A particle in a polyomino of 18 squares

· · A B ·
C D E F G
H I J K L
M N O P Q
R · · · ·

A to R are unit squares. Bound the lowest eigenvalue λ of the continuum −∇² in the lettered region, with ψ = 0 on its walls. Then bound the probabilities of some well-occupied squares.

Bounds, including those on probabilities, are rounded outwards (lower ones down, upper ones up). Gaps and the probabilities' ranges come from the printed bounds.

Enlarging the region lowers λ, so the enclosing 5×5 box gives λ ≥ π²(1/25 + 1/25) ≥ 0.7895. Rounding it into a disc of the same area 18 also lowers it (Faber–Krahn), so λ ≥ 2.4048²π/18 ≥ 1.009. Along a wall-to-wall chord of length ℓ, the kinetic energy is at least π²/ℓ² per unit probability. Summed over the axis-parallel chords through a point, 1/ℓ² is 1/25 + 1/16 = 41/400 in C, E, F, H, J, K, M, O and P; 1/25 + 1/9 = 34/225 in D, G, I, L, N and Q; 1/16 + 1/4 = 5/16 in A and B; 1/16 + 1 = 17/16 in R. So λ ≥ 41π²/400 ≥ 1.011.

The inscribed 5×3 rectangle CDEFGHIJKLMNOPQ gives λ ≤ 34π²/225 ≤ 1.492. A better trial state mixes the normalized ground states of two rectangles, each extended by zero: u₁ on CDEFGHIJKLMNOPQ (5×3, level 1.492) and u₂ on ABEFJKOP (2×4, level 3.085). Where they overlap, (∫uᵢuⱼ, ∫∇uᵢ·∇uⱼ) is (0.657, 0.665) for u₁u₂. These are rounded to the safe side, and ψ = 5u₁ + u₂ has ∫ψ² ≥ 32.57 and ∫|∇ψ|² ≤ 47.035, so λ ≤ 1.445.

Hersch's method gives each shared edge its own number p, and adds p∫ψ² over that edge to the energy on one side and −p∫ψ² on the other, which changes nothing in total. Each square then separates into intervals with these Robin coefficients at their ends (∞ at walls), and λ is at least the lowest square's level. The table gives each interval's two coefficients and its ground state, with rounded constants and coordinates measured within the square, and adds up the exact levels, each rounded down.

square | x ends: ground state | y ends: ground state | level ≥
A | (∞, 0.12): sin(1.64x) | (−1.44, ∞): sinh(1.20(1−y)) | 2.701 − 1.442 = 1.259
B | (−0.12, ∞): sin(1.49(1−x)) | (−1.3, ∞): sinh(0.978(1−y)) | 2.221 − 0.956 = 1.265
C | (∞, −0.94): sin(0.422x) | (−0.61, ∞): sin(1.04(1−y)) | 0.177 + 1.082 = 1.259
D | (0.94, −0.67): sinh(0.575x + 0.71) | (−0.4, ∞): sin(1.26(1−y)) | −0.331 + 1.598 = 1.267
E | (0.67, 0.13): cos(0.833x − 0.68) | (−0.26, 1.44): sin(0.756(1−y) + 0.48) | 0.693 + 0.571 = 1.264
F | (−0.13, 1.24): cos(0.827x + 0.16) | (−0.22, 1.3): sin(0.760(1−y) + 0.53) | 0.683 + 0.577 = 1.260
G | (−1.24, ∞): sinh(0.869(1−x)) | (−0.21, ∞): sin(1.42(1−y)) | −0.756 + 2.028 = 1.272
H | (∞, −0.94): sin(0.422x) | (0.59, 0.61): cos(1.04y − 0.51) | 0.177 + 1.088 = 1.265
I | (0.94, −0.28): sin(0.569x + 0.54) | (0.63, 0.4): cos(0.968y − 0.58) | 0.323 + 0.937 = 1.260
J | (0.28, 0.16): cos(0.649x − 0.41) | (0.69, 0.26): cos(0.919y − 0.64) | 0.421 + 0.845 = 1.266
K | (−0.16, 0.84): cos(0.665x + 0.24) | (0.71, 0.22): cos(0.904y − 0.67) | 0.442 + 0.817 = 1.259
L | (−0.84, ∞): sin(0.682(1−x)) | (0.71, 0.21): cos(0.898y − 0.67) | 0.464 + 0.807 = 1.271
M | (∞, −0.67): sin(0.963x) | (2.95, −0.59): sin(0.586y + 0.20) | 0.927 + 0.343 = 1.270
N | (0.67, −0.24): cos(0.485x − 0.94) | (∞, −0.63): sin(1.02y) | 0.234 + 1.031 = 1.265
O | (0.24, 0.16): cos(0.621x − 0.37) | (∞, −0.69): sin(0.935y) | 0.385 + 0.874 = 1.259
P | (−0.16, 0.84): cos(0.665x + 0.24) | (∞, −0.71): sin(0.906y) | 0.442 + 0.821 = 1.263
Q | (−0.84, ∞): sin(0.682(1−x)) | (∞, −0.71): sin(0.906y) | 0.464 + 0.821 = 1.285
R | (∞, ∞): sin(πx) | (∞, −2.95): sinh(2.93y) | 9.869 − 8.605 = 1.264

Hence λ ≥ 1.259, set by A, C, K and O. Subdividing tightens this. Each row below uses the optimal p on its grid for the lower bound, and Rayleigh–Ritz with piecewise biquadratic functions for the upper one. Graded parts grow as 1:3:5:… from both ends.

parts per side | numbers p | functions | lower | upper | gap/upper | time
1 | 26 | 53 | 1.264 | 1.321 | 4.3% | 10 ms
2 equal | 124 | 249 | 1.285 | 1.314 | 2.2% | 30 ms
4 equal | 536 | 1073 | 1.298 | 1.312 | 1.1% | 60 ms
8 equal | 2224 | 4449 | 1.3050 | 1.3108 | 0.44% | 0.2 s
8 graded | 2224 | 4449 | 1.3072 | 1.3104 | 0.24% | 0.2 s
16 graded | 9056 | 18113 | 1.30936 | 1.31023 | 0.066% | 1.1 s

The certificate's 1.259 closes 83% of the gap between the chords' 1.011 and the upper bound 1.31023.

Add a potential ±v where the ground state has probability P. As a trial state it gives λ(±v) ≤ λ ± vP, so with λ ≤ 1.31023, Hersch's lower bounds on λ(+v) and λ(−v) confine P.

place | v | λ(+v) ≥ | λ(−v) ≥ | proved range of P | best trial state
J | 0.2 | 1.35068 | 1.26519 | 20.2% to 22.6% | 21.4%
K | 0.2 | 1.33867 | 1.27672 | 14.2% to 16.8% | 15.5%
I | 0.2 | 1.33228 | 1.28313 | 11.0% to 13.6% | 12.3%
E | 0.2 | 1.33271 | 1.28347 | 11.2% to 13.4% | 12.3%